Bounds on ground-state correlations in the ionic Hubbard model on the plaquette ladder at n = 1

Spin-½ electrons move on an infinite one-dimensional lattice with sites A, B, C and D in each cell. Each cell's bonds, with the far end's cell offset in brackets, are of three types:
  α (in plaquettes): A–B, C–D, with t = 1
  β (in plaquettes): A–C, B–D, with t = 1
  γ (between plaquettes): B–A(1), D–C(1), with t = 0.5
Each site has three bonds.

  H = −Σ_bonds t T_ij + Σ_sites [(U/2) q_i² + ε q_i],

with T_ij = Σ_σ (c†_iσ c_jσ + h.c.) and q_i = n_i − 1. Here U = 8; ε = 3 on A and D; ε = −3 on B and C. There is n = 1 electron per site, and e is the ground-state energy per site. What can be proved about ⟨q(A0)⟩ and ⟨S(B0)·S(D0)⟩, with S_i the spin at i, and about other local means, in any ground state averaged over the translations and point symmetries of H? Sites are named by position, so B1 is site B of cell 1.

Bounds and proved ranges are rounded outwards (lower ends down, upper ends up), and a tiny safety margin can shift even round values. Percentages and ratios come from the printed numbers.

Averaging also over spin rotations and the particle–hole symmetry changes none of the means bounded here. The state's expectation values (moments) have the given density, and obey four more kinds of constraint. Minimizing and maximizing a mean over all symmetric moments that do so is a semidefinite program, whose dual certifies the range.

Positivity: ⟨O†O⟩ ≥ 0 for every O on one bond, and for all linear combinations of the following. Operators are taken from windows: those of radius 0 to 2, counted in bonds, around the sites B0 A1 hold 2, 6 and 10 sites. The largest supplies c_i; b_i. That of radius 1 supplies S_i; {n_i, n_i²}; c_i c_i; c†_i c_j; c_i c_j; q_i c_j; S_i c_j; c†_i c_j c_j; S_i S_j; S_i c_l; q_i c_l. Here a pair i, j is a bond; l is two bonds from i; b_iσ = (2n_i,−σ − 1)c_iσ. Adjoints and all spin components are included. These involve 841 moments and give e ≥ −0.5701.

Energy: a ground state lies below every trial state. Uncorrelated sites, filled at random so as to minimize just the on-site terms, have energy 0. A Hartree–Fock state (local spins up to 0.41, hardly any net spin) gives e ≤ −0.4343. Matrix-product states of bond dimension 16, 40 and 100 give e ≤ −0.5122, −0.5189 and −0.5195. So the moments' energy is held below −0.5195.

Stationarity: ⟨[H, O]⟩ = 0 for every number-conserving O. A search among O of low degree gave 36 independent equations with no new moments, raising the bound to −0.5668. Of six simple examples, the three most violated without stationarity follow. We write X_ij = Σ_σ (c†_iσ c_jσ + h.c.)(n_i,−σ − ½).
O = Σ_σ c†_iσ c_jσ − h.c., with i = B1, j = A1, gives after merging equivalent terms
  −2⟨q(A1)⟩ + 2⟨q(B1)⟩ − 6⟨T(A1,B1)⟩ − 8⟨X(A1,B1)⟩ + 8⟨X(B1,A1)⟩ − ⟨T(A1,D1)⟩ + ⟨T(B1,C1)⟩ − 0.5⟨T(A1,A2)⟩ + 0.5⟨T(B0,B1)⟩ = 0.
From the best trial state's unrounded means these terms are about 0.31218, 0.31218, −4.55394, 1.74840, 1.74840, 0.21495, 0.21496, 0.00181 and 0.00182, with sum 0.00076. Without stationarity, the moments found at the lowest and highest ⟨q(A0)⟩ make it 0.92 and −1.52.
O = Σ_σ c†_iσ c_jσ − h.c., with i = C1, j = A1, gives after merging equivalent terms
  −2⟨q(A1)⟩ + 2⟨q(B1)⟩ − 6⟨T(A1,C1)⟩ − 8⟨X(A1,C1)⟩ + 8⟨X(C1,A1)⟩ − ⟨T(A1,D1)⟩ + ⟨T(B1,C1)⟩ + 0.5⟨T(B0,C1)⟩ − 0.5⟨T(D0,A1)⟩ = 0.
From the best trial state's unrounded means these terms are about 0.31218, 0.31218, −3.82698, 1.37296, 1.37296, 0.21495, 0.21496, 0.01339 and 0.01341, with sum 0.00001. Without stationarity, the moments found at the lowest and highest ⟨q(A0)⟩ make it 0.66 and −1.33.
O = Σ_σ c†_iσ c_jσ − h.c., with i = A1, j = B0, gives after merging equivalent terms
  ⟨q(A0)⟩ − ⟨q(B0)⟩ + ⟨T(A0,A1)⟩ + 6⟨T(B0,A1)⟩ − 8⟨X(B0,A1)⟩ + 8⟨X(A1,B0)⟩ − ⟨T(B0,B1)⟩ − ⟨T(B0,C1)⟩ + ⟨T(D0,A1)⟩ = 0.
From the best trial state's unrounded means these terms are about −0.1561, −0.1561, −0.0036, 1.7184, −0.6729, −0.6729, −0.0036, −0.0268 and −0.0268, with sum −0.0004. Without stationarity, the moments found at the lowest and highest ⟨q(A0)⟩ make it −0.62 and 0.87.

Stability: the state is a ground state of H − μN for some chemical potential μ, so ⟨O†[H − μN, O]⟩ ≥ 0. This is imposed for linear combinations of one-site operators from the window of radius 1. Particle–hole symmetry allows μ = 0, so they may add or remove particles. For Hermitian O it is the sum rule ⟨[O, [H, O]]⟩ ≥ 0:
  O = q(A1) gives ⟨T(A1,B1)⟩ + ⟨T(A1,C1)⟩ + 0.5⟨T(B0,A1)⟩ ≥ 0.

The table has the proved ranges as constraints are added, and then as some are weakened again.
constraints | ⟨q(A0)⟩ | ⟨S(B0)·S(D0)⟩ | seconds
single bonds and energy | −0.833 to 0.168 | −0.741 to 0.238 | 0.1
positivity and energy | −0.364 to −0.077 | −0.564 to 0.058 | 4
+ stationarity | −0.313 to −0.133 | −0.546 to 0.046 | 4
+ stability | −0.313 to −0.133 | −0.546 to 0.046 | 5
all four, with the mean-field ceiling −0.4343 | −0.415 to −0.099 | −0.610 to 0.153 | 5
no energy ceiling | −0.456 to 0.001 | −0.610 to 0.250 | 5
no energy ceiling and no stability | −0.771 to 0.978 | −0.610 to 0.250 | 4
For ⟨q(A0)⟩, stationarity narrows the range by 37%. With no ceiling it is 2.5 times as wide, and there stability cuts 74% of the range. For ⟨S(B0)·S(D0)⟩, stationarity narrows the range by 4.8%. With no ceiling it is 1.5 times as wide.

With all constraints, and P_ij = c†_i↑ c†_i↓ c_j↓ c_j↑ + h.c., the proved ranges are these, beside uncertified values.
mean | bonds apart | proved range | best trial state | mean field
⟨q(A0)⟩ | 0 | −0.313 to −0.133 | −0.156 | −0.152
⟨T(A0,B0)⟩ | 1 | 0.358 to 1.215 | 0.759 | 0.627
⟨T(B0,A1)⟩ | 1 | 0.147 to 0.839 | 0.286 | 0.333
⟨T(B0,D0)⟩ | 1 | 0.214 to 1.080 | 0.638 | 0.590
⟨S(B0)·S(D0)⟩ | 1 | −0.546 to 0.046 | −0.339 | −0.197
⟨S(A0)·S(B0)⟩ | 1 | −0.562 to −0.029 | −0.388 | −0.201
⟨S(B0)·S(A1)⟩ | 1 | −0.439 to 0.110 | −0.099 | −0.176
⟨q(A0) q(B0)⟩ | 1 | −0.236 to −0.028 | −0.090 | −0.083
⟨q(B0) q(D0)⟩ | 1 | −0.212 to −0.013 | −0.073 | −0.075
⟨q(B0) q(A1)⟩ | 1 | −0.193 to 0.001 | −0.039 | −0.041
⟨P(B0,A1)⟩ | 1 | −0.005 to 0.038 | 0.007 | 0.010
⟨P(A0,B0)⟩ | 1 | 0.011 to 0.071 | 0.038 | 0.038
⟨P(B0,D0)⟩ | 1 | 0.002 to 0.063 | 0.031 | 0.035

The sign of the spin correlation is antiferromagnetic for ⟨S(A0)·S(B0)⟩, and left open for ⟨S(B0)·S(D0)⟩ and ⟨S(B0)·S(A1)⟩. The ranges exclude none of the mean-field values. The energy itself is known to 9.1% of the 0.5195 gained over the uncorrelated sites: −0.5668 ≤ e ≤ −0.5195.